The Hartree–Fock weight in HSC⁺, from energy moments

HSC⁺ lies in the yz plane, with z pointing from S to C and H on the +y side. It has S–H = 1.41 Å, S–C = 1.62 Å and ∠HSC = 77°. Ĥ is the Coulomb Hamiltonian of 8 electrons (14 more are frozen) in 8 orbitals: 7a′² 8a′² 9a′² 2a″² of Hartree–Fock (RHF) in cc-pVDZ, and the 4 virtual combinations closest to the STO-3G space. Its rounded integrals define a finite-basis problem, not the continuum one. Energies are in mEh, with totals counted from E(RHF) = −435.526 Eh. The Fock levels are 7a′ −1022 (50% on S), 8a′ −880 (61% on S), 9a′ −766 (73% on C), 2a″ −752 (74% on S), 10a′ −174 (91% on C), 3a″ −169 (74% on C), 11a′ −2 (49% on S) and 12a′ 210 (51% on S). Percentages are uncertified weights of orbitals on atoms and, below, of vectors in excitations i → a of the RHF determinant (only the largest are listed).

ψ is the lowest of 924 ¹A′ states (in Cs), with energy E₀. Bound w = |⟨Φ|ψ⟩|², for the RHF determinant Φ, from its Lanczos coefficients a_k (diagonal) and b_k, which encode its energy moments, and a sharp floor under the second level. Bounds are rounded outwards. Widths are taken from the printed bounds; other table entries, intermediate steps and diagnostics use unrounded values.

As exceptions, (V/D)², the share of the variance and the share of the slack come from the printed numbers.

The second ¹A′ level (92% 9a′ → 10a′), rounded down, is β = 99. A verified Cholesky factorization of Ĥ − β plus a rank-one term proves that only ψ lies below it (this step needs the whole matrix, and is not timed below). So w is Φ's whole weight below 99. These are the heaviest excitations in ψ, each with the norm V and mean energy D of its part of ĤΦ, and the first-order weight (V/D)² (all uncertified):
excitation | coupling V | energy D | (V/D)² | weight in ψ
2a″² → 3a″² | 103 | 744 | 0.019 | 0.014
9a′² → 10a′² | 45 | 424 | 0.011 | 0.0091
9a′ 2a″ → 3a″ 12a′ | 121 | 1005 | 0.014 | 0.0084
8a′² → 11a′² | 104 | 1122 | 0.0086 | 0.0066
7a′ 9a′ → 10a′² | 52 | 854 | 0.0037 | 0.0063

Their V² make up 38% of the variance, b₁² = 325.98². With a₁ = 0, Cantelli's inequality gives w ≥ 99²/(99² + 325.98²) ≈ 0.084. Next, a₂ = 1380.80, so the Ritz values are 690.4 ∓ √(690.4² + 325.98²) = −73.09 and 1453.89. As E₀ is below the first, averaging (Ĥ − 1453.89)² in Φ gives w ≤ (325.98² + 1453.89²)/1526.98² ≈ 0.953 (Gauss). For the other side, the pivots of the Lanczos matrix minus β start from d₁ = −99, with d₂ = 1380.80 − 99 + 325.98²/99 = 2355.2. Closing the chain with a* = β + b₂²/d₂ = 99 + 736.38²/2355.2 = 329.2 makes β an eigenvalue, with the levels −195.6, 99 and 1806.7 (Gauss–Radau) and the lowest eigenvector (1, −0.6001, 0.8419). No spectrum with these moments has less weight below β (Chebyshev–Markov–Stieltjes), so w ≥ 1/(1 + 0.6001² + 0.8419²) ≈ 0.483.

Repeating this for 10 steps (9 ms to find a_k and b_k), the lowest levels also enclose E₀ (Lehmann, Ritz). The last column uses the uncertified w = 0.90567:
k | a_k | b_k | d_k | a* | E₀ ≥ | E₀ ≤ | w ≥ | w ≤ | width/(1 − w)
1 | 0 | 326 | −99 | −974 | −1073.4 | 0 | 0.084 | 1 | 9.7
2 | 1381 | 736 | 2355 | 329 | −195.7 | −73.0 | 0.483 | 0.953 | 5.0
3 | 2589 | 1401 | 2260 | 968 | −118.5 | −84.1 | 0.731 | 0.934 | 2.2
4 | 3255 | 1783 | 2287 | 1489 | −101.6 | −87.8 | 0.824 | 0.924 | 1.1
5 | 3685 | 1757 | 2196 | 1505 | −95.7 | −89.7 | 0.865 | 0.917 | 0.55
6 | 3523 | 1437 | 2018 | 1123 | −93.0 | −90.6 | 0.888 | 0.912 | 0.25
7 | 2691 | 1293 | 1569 | 1164 | −92.07 | −91.10 | 0.897 | 0.909 | 0.13
8 | 2945 | 1470 | 1780 | 1314 | −91.70 | −91.27 | 0.9017 | 0.9071 | 0.057
9 | 3102 | 1349 | 1789 | 1116 | −91.53 | −91.35 | 0.9039 | 0.9064 | 0.027
10 | 2954 | 1501 | 1839 | 1324 | −91.456 | −91.381 | 0.9048 | 0.9061 | 0.014

At k = 3, 86% of the slack is in the lower bound, whose spectrum puts 0.22 at 99. The true second level has 0.00022, and the heaviest excited levels have 0.0062 at 197 (62% 2a″ → 3a″), 0.0094 at 316 (40% 9a′² → 10a′²) and 0.0069 at 391 (80% 9a′² → 3a″²), uncertified. Lowering β to 4 or −53 would leave w ≥ 0.437 or 0.076. Knowing E₀ = −91.41 would give Eckart's w ≥ 99/190.41 ≈ 0.519, and Gordon's w ≤ 1/(1 + (91.41/325.98)²) ≈ 0.928, and then [0.840, 0.916] at k = 2, [0.883, 0.911] at k = 3 and [0.895, 0.908] at k = 4.

Varying S–C, with new orbitals each time:
S–C | b₁ | a₂ | b₂ | β | w ≥ (Cantelli) | w at k = 2 | w later | heaviest excitation
1.40 Å | 326 | 1554 | 771 | 128 | 0.133 | [0.574, 0.961] | [0.9260, 0.9283] at k = 8 | 1.1% 9a′² → 10a′²
1.62 Å | 326 | 1381 | 736 | 99 | 0.084 | [0.483, 0.953] | [0.9039, 0.9064] at k = 9 | 1.4% 2a″² → 3a″²
1.90 Å | 322 | 1187 | 678 | 43 | 0.017 | [0.304, 0.940] | [0.8398, 0.8442] at k = 11 | 3.0% 2a″ → 3a″
2.20 Å | 292 | 990 | 557 | −16 | none | [0.112, 0.931] | [0.6252, 0.6294] at k = 14 | 15% 2a″ → 3a″
2.60 Å | 262 | 894 | 447 | −73 | none | [0, 0.932] | [0.2159, 0.2208] at k = 17 | 37% 9a′ 2a″ → 10a′ 3a″

So w falls at each step from 1.40 Å to 2.60 Å.